Relaxation rate of a birth–death process with division

A count n = 0, 1, 2, … rises by one at rate b(n) = 2 + 3n (inflow + division) and falls by one at rate d(n) = n + 0.02n(n − 1)(n − 2) (decay + three-body loss). Bound the generator's gap Δ, with no cut-off on n.

Bounds are rounded outwards (lower ones down, upper ones up), and the constant B in Hardy's inequality is rounded up. Percentages come from the printed bounds.

For any observable f, the differences f(n+1) − f(n) decay under a tridiagonal matrix whose row n is −d(n), a(n) = b(n) + d(n+1), −b(n+1). Constants drop out, so its lowest level is Δ. A positive trial vector with successive ratios v(n) gives Chen's Barta-type bound Δ ≥ inf κ(n), κ = a(n) − d(n)/v(n−1) − b(n+1)v(n).
With v = 1, κ = 0.06n² − 0.06n − 2, and runs −2, −2, −1.88, −1.64, −1.28, −0.8, …. Its least value is at n = 0, and gives no bound.

From π(n+1)/π(n) = b(n)/d(n+1), the equilibrium π runs 0.00021, 0.00042, 0.0011, 0.0027, 0.0067, 0.0151, 0.0305, 0.0544, 0.0851, 0.1159, 0.1378, 0.1431, 0.1305, 0.1048, 0.0745, 0.0471, 0.0266, 0.0135, 0.0062, 0.0026, …, with median 11. Hardy's inequality gives Δ ≥ 1/(4B), where B is the largest product of a tail's probability and the resistance Σ1/(πb) between it and the median. From the unrounded π, the largest on each side are 0.0002119 × 3001 for n ≤ 0 and 0.2766 × 0.4013 for n ≥ 13. So Δ ≥ 1/(4 × 0.636) ≥ 0.393.

To force κ ≥ x, take p(n) = b(n+1)v(n) from the pivots p(n) = a(n) − x − b(n)d(n)/p(n−1):
n | b | d | a | p at x = 1.31, rounded down | at 1.33, up
0 | 2 | 0 | 3 | 1.69 | 1.67
1 | 5 | 1 | 7 | 2.73 | 2.68
2 | 8 | 2 | 11.12 | 3.94 | 3.82
3 | 11 | 3.12 | 15.48 | 5.45 | 5.17
4 | 14 | 4.48 | 20.2 | 7.38 | 6.74
5 | 17 | 6.2 | 25.4 | 9.8 | 8.44
6 | 20 | 8.4 | 31.2 | 12.7 | 9.97
7 | 23 | 11.2 | 37.72 | 16.1 | 10.6
8 | 26 | 14.72 | 45.08 | 19.9 | 7.65
9 | 29 | 19.08 | 53.4 | 24.2 | −20.2
10 | 32 | 24.4 | 62.8 | 29.2 | –
11 | 35 | 30.8 | 73.4 | 35.1 | –
12 | 38 | 38.4 | 85.32 | 42.4 | –
13 | 41 | 47.32 | 98.68 | – | –
As p(12) ≥ b(13), continue with v = 1. Then κ(13 + j) − 1.31 ≥ 0.06j² + 1.5j + 6.05 ≥ 0, so Δ ≥ 1.31. The pivot −20.2 shows that a finite block has a level at or below 1.33, so Δ ≤ 1.33.

The same two tests, with x optimized:
pivots kept | tail v | Δ ≥ | Δ ≤ | width over the best upper bound | seconds
3 | 1 | none | 1.64 | – | 0.04
6 | 1 | none | 1.370 | – | 0.04
9 | 1 | 0.576 | 1.332 | 57% | 0.04
11 | 1 | 1.278 | 1.3239 | 3.5% | 0.04
14 | 1 | 1.3171 | 1.3198 | 0.20% | 0.03
17 | 1 | 1.31856 | 1.31878 | 0.017% | 0.03
20 | 1 | 1.31863 | 1.31865 | 0.0015% | 0.04

So 1.31863 ≤ Δ ≤ 1.31865, a width of 0.0015% of the upper bound. Hardy reaches 30% of that bound. The test function n has ⟨b⟩/Var n ≈ 34.6/7.90, about 3.32 times that bound (uncertified).